Ground state of 3 logarithmic charges on the half-line x > −6 beside 2 fixed charges

3 classical unit charges move on the half-line x > −6, with the pair energy −ln|x − x′|. Each also has the energy U(x) = x − (3/2) ln|x + 6| − 5 ln|x|, from a uniform field, a charge 3/2 fixed at −6 and a charge 5 fixed at 0. Find the lowest energy E₀, and how many charges lie on each side of 0.

Bounds, including the cost of any other n, are rounded outwards (lower ones down, upper ones up). Gaps come from the printed bounds.

With the order fixed, and the number n of charges left of 0, every term is convex, so the energy lies above its tangent plane and a stationary point is that sector's minimum. Following Stieltjes, let y = Π(x − x_i). The force on x_i from the other mobile charges is y″/(2y′), and must equal U′ = 1 − (3/2)/(x + 6) − 5/x. So (x² + 6x)y″ + (−2x² + x + 60)y′ vanishes at all 3 zeros of y, and is a multiple of y. The leading power fixes the factor as −6x + λ, with λ still free.

Moving −6xy to the left leaves a tridiagonal eigenvalue problem for λ:
1 ↦ 6x
x ↦ 4x² + x + 60
x² ↦ 2x³ + 4x² + 132x
x³ ↦ 9x³ + 216x²
The leading minors of λ minus this matrix, by the three-term recursion, are
λ
λ² − λ − 360
λ³ − 5λ² − 884λ + 1440
λ⁴ − 14λ³ − 1271λ² + 9828λ + 142560

The last has 4 real roots. Each gives a y with a different n, as isolating its zeros in interval arithmetic shows, so every sector is covered. Σx and E use the unrounded zeros.
λ | Σx | zeros | n | E, at least
−31.578 | 20.289 | 3.671, 6.417, 10.202 | 0 | −22.6978
−7.757 | 8.379 | −5.291, 4.894, 8.775 | 1 | −32.1783
15.302 | −3.151 | −5.514, −4.603, 6.966 | 2 | −37.1682
38.033 | −14.516 | −5.625, −4.966, −3.926 | 3 | −37.829641
Each sector attains its E, so −37.829641 ≤ E₀ ≤ −37.829640, with n = 3. Any other n costs at least 0.66 more. For n = 3, y ≈ x³ + 14.52x² + 69.51x + 109.7.

Cluster bounds, for comparison. Averaging over all subsets of m charges, E is 6/(m(m − 1)) times the mean energy of a subset in the weaker field tU, with t = (m − 1)/2. The same equation gives a subset's minimum. The last column is the gap per pair, relative to the unit coupling.
m | t | best positions | minimum | factor | lower bound | gap
2 | 1/2 | −5.547, −4.128 | −12.89144 | 3 | −38.675 | 28%